Lower bounds from smaller clusters, for a biexciton with hole masses 3 and 2 and electron masses 5 and 1

Four point charges move in continuous three-dimensional space, with H = Σ pᵢ²/2mᵢ + Σᵢ<ⱼ qᵢqⱼ/rᵢⱼ and ħ = 1. Particles 1 to 4 have charges −1, +1, +1, −1 and masses 5, 3, 2, 1. E is the bottom of the spectrum, at zero total momentum. Labels such as 12 name groups of particles. Bound E by splitting H.

Bounds are rounded outwards (lower ones down, upper ones up). Gaps, and percentages of them, come from the printed numbers.

If H is split into pieces, E is at least the sum of their ground energies. An attraction −g/r with kinetic energy νk²/2, where the momentum k is conjugate to the separation, has the ground energy −g²/(2ν). An isolated pair has ν = 1/mᵢ + 1/mⱼ:
attracting pairs | g | ν | energy alone
12 | 1 | 8/15 | −0.9375
13 | 1 | 0.7 | −5/7
24 | 1 | 4/3 | −0.375
34 | 1 | 1.5 | −1/3

Drop the repulsions (14, 23) and divide each particle's kinetic energy equally among its attractions. Rounded down, the pairs get ν₁₂ = 4/15; ν₁₃ = 0.35; ν₂₄ = 2/3; ν₃₄ = 0.75, so E ≥ −½[1/(4/15) + 1/0.35 + 1/(2/3) + 1/0.75] ≥ −4.7203. Better, particle 1 gives 0.88 to 12 and 0.12 to 13; 2 gives all to 12; 3 gives 0.97 to 13 and 0.03 to 34; 4 gives 0.51 to 24 and 0.49 to 34. Then ν₁₂ = 0.5093; ν₁₃ = 0.509; ν₂₄ = 0.51; ν₃₄ = 0.505, and E ≥ −½[1/0.5093 + 1/0.509 + 1/0.51 + 1/0.505] ≥ −3.9346.

At zero total momentum p₁ can be eliminated, and any combination Σcₙpₙ with cⱼ − cᵢ = 1 (and c₁ = 0) is conjugate to the separation of i and j. A semidefinite program picks
k₁₂ = p₂ + 0.26p₃ + 0.49p₄, ν₁₂ = 0.48
k₁₃ = 0.18p₂ + p₃ + 0.4p₄, ν₁₃ = 0.583
k₂₄ = −0.18p₂ + 0.11p₃ + 0.82p₄, ν₂₄ = 0.813
k₃₄ = 0.07p₂ − 0.28p₃ + 0.72p₄, ν₃₄ = 0.85
To three decimals, Σνk² is 0.529p₂² + 0.692p₃² + 1.196p₄² + 0.394p₂·p₃ + 0.4p₂·p₄ + 0.393p₃·p₄, and twice the kinetic energy is 0.533p₂² + 0.7p₃² + 1.2p₄² + 0.4p₂·p₃ + 0.4p₂·p₄ + 0.4p₃·p₄. Unrounded, the latter minus the former is positive semidefinite. So E ≥ −½[1/0.48 + 1/0.583 + 1/0.813 + 1/0.85] ≥ −3.1026.

A triple can also keep part of a repulsion. Each takes a positive part of the kinetic form, which fixes its three ν (rounded here, with their shares of the isolated values; the rest of each is spent in triples that lack that pair). Its energy is at least inf (hφ)/φ for its Hamiltonian h and any φ > 0 (Barta). Here log φ is a polynomial of 255 terms in compactified distances, and Bernstein expansions verify the infimum. With optimized shares:
123: potential −0.6/r₁₂ − 0.7/r₁₃ + 0.72/r₂₃, with ν₁₂ = 0.3046 (57%), ν₁₃ = 0.4133 (59%), ν₂₃ = 0.2172 (26%). Its pair 13 alone would have −0.5928, and the triple is above −0.59952.
124: potential −0.4/r₁₂ − 0.65/r₂₄ + 0.61/r₁₄, with ν₁₂ = 0.2259 (42%), ν₂₄ = 0.5715 (43%), ν₁₄ = 0.1388 (12%). Its pair 24 alone would have −0.3696, and the triple is above −0.37395.
134: potential −0.3/r₁₃ − 0.54/r₃₄ + 0.39/r₁₄, with ν₁₃ = 0.2713 (39%), ν₃₄ = 0.6410 (43%), ν₁₄ = 0.1300 (11%). Its pair 34 alone would have −0.2275, and the triple is above −0.22905.
234: potential −0.35/r₂₄ − 0.46/r₃₄ + 0.28/r₂₃, with ν₂₄ = 0.6113 (46%), ν₃₄ = 0.7203 (48%), ν₂₃ = 0.0131 (1.6%). Its pair 34 alone would have −0.1469, and the triple is above −0.18776.
So E ≥ −0.59952 − 0.37395 − 0.22905 − 0.18776 ≥ −1.3903.

Alternatively, keep all six forces. At each distance R of its nuclei, a hydrogen molecule's electrons lie above the clamped curve W(R), which includes 1/R and is bounded below separately. Let −ε(s) be the resulting lower bound on the nuclear motion sk²/2 + W, so that ε(0) = 1.1746. Reversing all charges, let 2 and 3 play the molecule's electrons, with an inverse mass of at least a = 0.3333, and keep only the relative motion of 1 and 4, whose inverse masses, rounded down, add up to ν = 1.2. Scaling gives s = ν/a ≥ 3.6, and E ≥ −ε/a = −1.0118/0.3333 ≥ −3.0358. Better, give a share θ of the whole potential to this molecule, with a = 0.3333, and the rest to a second, of opposite charges, in which 1 and 4 play the electrons, with inverse mass b = 0.2. What is left lets the nuclei vibrate with s = (1.2 − 2b)/a ≥ 2.4 and (0.8333 − 2a)/b ≥ 0.83. So E ≥ −1.0118θ²/a − 1.0118(1 − θ)²/b, whose maximum, near θ = 0.625, is at least −1.8973. The value ε = 1.0118 isn't set by the well, but is all that is proved about W beyond R = 170.

From above, 200 correlated Gaussians give E ≤ −1.2708, in ball arithmetic. Relative to that energy:
pieces | E ≥ | gap | seconds
pairs, equal shares | −4.7203 | 271% | –
pairs, tuned shares | −3.9346 | 210% | –
pairs, mixed momenta | −3.1026 | 144% | 0.04
triples | −1.3903 | 9.4% | 110
one hydrogen molecule | −3.0358 | 139% | –
two hydrogen molecules | −1.8973 | 49% | –
Thus −1.3903 ≤ E ≤ −1.2708, from the row for triples. Triples close 93% of the gap that pairs leave.

The rest is uncertified. The triples' own trial energies add up to −1.3770, so up to about 11% of their gap comes from bounding them, and the rest from the splitting. With the repulsions dropped, the best triples would give about −3.01. In the Gaussian state the repulsion is 0.0526 (14) and 0.0550 (23), or 5.9% of the pairs' gap of 1.8318. Each triple's mean in that state exceeds its bound. The last column is the loss, relative to |E|, of the best splitting without that triple and its copies.
triple | mean | excess, over all copies | loss without it
123 | −0.57567 | 0.02385 | 36%
124 | −0.33708 | 0.03687 | 20%
134 | −0.21034 | 0.01871 | 13%
234 | −0.14775 | 0.04001 | 11%

The relaxations' optimal ⟨1/r⟩, beside the Gaussian state's:
pairs | coupling | pairs' optimum | triples' optimum | Gaussians
12 | −1 | 2.08 | 1.5 | 1.87
13 | −1 | 1.72 | 0.85 | 0.0606
14 | +1 | dropped | 0.36 | 0.0526
23 | +1 | dropped | 0.40 | 0.0550
24 | −1 | 1.23 | 0.58 | 0.0541
34 | −1 | 1.18 | 0.62 | 0.666